Weighted clusters for the spin-1/2 XXZ model on the bond-decorated fluorite net, J = (0.5, 1), Δ = −0.25

Spins 1/2 sit on the infinite fluorite net with an extra site on every bond. Its 3D cell has eleven sites (A, B1, B2, C1 to C8), and C7(0,0,−1) is C7 shifted by (0,0,−1) cells. Each cell's 16 bonds form two symmetry classes:
class 1, J₁ = 0.5: A–C1, A–C2, A–C3, A–C4, A–C5, A–C6, A–C7(0,0,−1), A–C8 (making eight-arm stars)
class 2, J₂ = 1: B1–C2, B1–C4(0,−1,0), B1–C7, B1–C8(−1,0,0), B2–C1(0,0,−1), B2–C3, B2–C5(1,0,0), B2–C6(0,1,0) (making four-arm stars)
H = Σ J (SˣᵢSˣⱼ + SʸᵢSʸⱼ + Δ SᶻᵢSᶻⱼ) counts each bond once, with Δ = −0.25 and ħ = 1. Bound the ground-state energy per site, e.

Bounds are rounded outwards (lower ones down, upper ones up). Unless stated otherwise, gaps and percentages come from the printed numbers.

Let t₁, t₂ be the means of ⟨SˣSˣ + SʸSʸ⟩ over each class and z₁, z₂ those of ⟨SᶻSᶻ⟩ over each class. Then e = (4/11)t₁ + (8/11)t₂ − (1/11)z₁ − (2/11)z₂. One bond splits by its total Sᶻ, with levels −0.21875, 0.28125, −0.03125 in class 1; −0.4375, 0.5625, −0.0625 in class 2. Term by term, e ≥ −(8/11) × 0.21875 − (8/11) × 0.4375 > −0.4773.

Any state bounds e from above. These repeat a unit along the given cell vectors, perhaps with commuting or disjoint gates on top, so that interval arithmetic can evaluate them on the infinite lattice.
optimized unit | repeated by | e ≤
eleven unentangled spins | (1,0,0) (0,1,0) (0,0,1) | −0.2727
eleven spins with 16 commuting gates exp(−iθSᶻSᶻ), one a bond, in local axes | (1,0,0) (0,1,0) (0,0,1) | −0.2909
one 16-site and one 6-site cluster | (1,0,0) (0,1,2) (0,1,0) | −0.2913
one 16-site and one 6-site cluster joined by two 4-site gates | (1,0,0) (1,−1,1) (0,1,1) | −0.2925

For Anderson's cluster bound, spread one cell's total couplings, 4 for t₁, 8 for t₂, −1 for z₁ and −2 for z₂, over the matching terms in a cluster, to make an operator W. Averaged over its symmetry copies, ⟨W⟩ = 11e in the ground state, so e ≥ λ/11 for its lowest eigenvalue λ. The weights can be tuned, and other terms added with weights that cancel over equivalent places, since neither changes that average. These are six of 36 clusters tried with tuned weights, each the best trade-off of bound and simplicity in its size range, except IV, picked as a weaker contrast:
I, B1 with one of its four neighbours and three further sites: B1, C2, A, C3, B2
II, B1 with its four neighbours and two further sites: B1, C2, A, C3, C7, C4(0,−1,0), C8(−1,0,0)
III, C1 with its two neighbours and six further sites: C1, A, B2(0,0,1), C3, C5, C6, C3(0,0,1), C5(1,0,1), C6(0,1,1)
IV, C1 with its two neighbours and six further sites: C1, A, B2(0,0,1), C3, C5, C6, B2, B2(−1,0,0), B2(0,−1,0)
V, C1 with its two neighbours and nine further sites: C1, A, B2(0,0,1), C2, C4, C8, C3, C5, C6, C3(0,0,1), C5(1,0,1), C6(0,1,1)
VI, C1 with its two neighbours and ten further sites: C1, A, B2(0,0,1), C7(0,0,−1), C2, C4, C8, C3, C5, C6, C3(0,0,1), C5(1,0,1), C6(0,1,1)

The table has certified lower bounds on e, with the number of free weights in brackets. The gap is from a row's best bound to the best trial state's energy, relative to that energy's magnitude, 0.2925.
cluster | sites | bonds by class | equal weights | tuned weights | added pair terms | added four-site terms | gap | seconds
I | 5 | 2+2 | −0.3646 | none free | none free | none free | 25% | <0.1
II | 7 | 2+4 | −0.3215 | −0.3158 (4) | −0.3137 (6) | −0.3136 (14) | 7.2% | 0.4
III | 9 | 4+4 | −0.3119 | −0.3079 (4) | −0.3061 (8) | −0.3061 (24) | 4.6% | 0.8
IV | 9 | 4+4 | −0.3610 | none free | none free | none free | 23% | 0.2
V | 12 | 7+4 | −0.3085 | −0.3032 (6) | −0.3022 (14) | not run | 3.3% | 2
VI | 13 | 8+4 | −0.3071 | −0.3023 (8) | −0.2994 (22) | not run | 2.4% | 4
On VI, tuned weights close 33% of the gap from −0.3071 and added pair terms 20%. The 7 sites of II beat the 9 of IV by 0.0474.

Number the sites of V from 1 to 12. Each row's terms share its weight evenly.
for | terms | equal weight | mean in a ground state of that W | tuned weight
t₁ | 1–2 | 4/7 | −0.226 | 3
t₁ | 2–4, 2–5, 2–6 | 12/7 | −0.286 | 0.5
t₁ | 2–7, 2–8, 2–9 | 12/7 | −0.286 | 0.5
t₂ | 1–3 | 2 | −0.293 | 4.4
t₂ | 3–10, 3–11, 3–12 | 6 | −0.308 | 3.6
z₁ | 1–2 | −1/7 | −0.018 | −2.5
z₁ | 2–4, 2–5, 2–6 | −3/7 | −0.036 | 0.7
z₁ | 2–7, 2–8, 2–9 | −3/7 | −0.036 | 0.8
z₂ | 1–3 | −0.5 | −0.053 | −2.6
z₂ | 3–10, 3–11, 3–12 | −1.5 | −0.061 | 0.6
Equal weights let t₁ be −0.286 on 2–7 but −0.226 on the equivalent 1–2. Tuning gives these two terms the weights 0.17 and 3.0, and both means become −0.269 in a mixture of the tuned W's lowest states. For total Sᶻ = 0, 1, 2, 3, 4, W's lowest levels are −3.3354, −3.3345, −3.3285, −3.2759, −2.9736, and no other sector goes below the least of them. With these rounded weights, interval Cholesky factorization proves W ≥ −3.3354, so e ≥ −0.3033. The table's −0.3032 comes from a separate certificate, with the weights tuned to seven decimals.

That optimum still tells apart operators that the lattice makes equivalent. Added terms equalize the sets (a), (b) and (c) in turn, each the best of up to four tried, using four of the eight further free weights.
set | added terms | mean just before its turn | weight
(a) | SˣSˣ + SʸSʸ on 1–7, 1–8, 1–9 | 0.240 | −0.2
(a) | SˣSˣ + SʸSʸ on 4–5, 4–6, 5–6 | 0.276 | 0.1
(a) | SˣSˣ + SʸSʸ on 7–8, 7–9, 8–9 | 0.276 | 0.1
(b) | SˣSˣ + SʸSʸ on 1–4, 1–5, 1–6 | 0.244 | −0.2
(b) | SˣSˣ + SʸSʸ on 4–8, 4–9, 5–7, 5–8, 6–7, 6–9 | 0.284 | 0.2
(c) | SˣSˣ + SʸSʸ on 1–10, 1–11, 1–12 | 0.276 | −1
(c) | SˣSˣ + SʸSʸ on 10–11, 10–12, 11–12 | 0.278 | 1
The ten earlier weights are now 2.8, 0.6, 0.6, 1.6, 6.4, −2.2, 0.6, 0.6, 0.7, −2.7. With this rounding, W ≥ −3.3251, so e ≥ −0.3023, a gain of 0.001. With unrounded weights, the three steps bring 47%, 44% and 9% of the gain. The table's −0.3022 comes from a separate certificate, with all 14 free weights tuned to seven decimals.

The best lower bound is the table's entry for VI with added pair terms, whose certificate isn't printed. So −0.2994 ≤ e ≤ −0.2925, which is 0.0198 to 0.0267 below the unentangled state's −0.2727. Quantum Monte Carlo on 704 sites at temperature 1/40 gives an uncertified −0.2946 ± 0.0001, 70% of the way from the lower bound to the upper.
uncertified mean | optimum of cluster VI | best trial state | difference × coefficient in e
t₁ | −0.2661 | −0.2461 | 0.0073
t₂ | −0.2950 | −0.2938 | 0.0009
z₁ | −0.0261 | −0.0129 | −0.0012
z₂ | −0.0527 | −0.0517 | −0.0002
The last column adds up to 0.0068, which differs from cluster VI's gap of 0.0069 owing to rounding.

Retuning cluster V, without added terms, at other values of Δ gives these bounds, beside its uncertified means:
Δ | e ≥ | t₁ | t₂ | z₁ | z₂
−0.85 | −0.2773 | −0.27 | −0.29 | −0.02 | −0.04
−0.65 | −0.2849 | −0.27 | −0.29 | −0.02 | −0.04
−0.45 | −0.2936 | −0.27 | −0.30 | −0.02 | −0.05
−0.05 | −0.3139 | −0.27 | −0.30 | −0.03 | −0.06
0.15 | −0.3255 | −0.27 | −0.30 | −0.04 | −0.06
0.55 | −0.3517 | −0.27 | −0.30 | −0.05 | −0.07
Used as a trial state at another Δ, the original ground state has energy e + ((4/11)z₁ + (8/11)z₂)(Δ + 0.25), which can't be below that row's bound. Since e ≤ −0.2925, Δ = 0.55 gives (4/11)z₁ + (8/11)z₂ ≥ (−0.3517 + 0.2925)/0.8 ≥ −0.074 and Δ = −0.85 gives (4/11)z₁ + (8/11)z₂ ≤ (−0.2773 + 0.2925)/(−0.6) ≤ −0.025.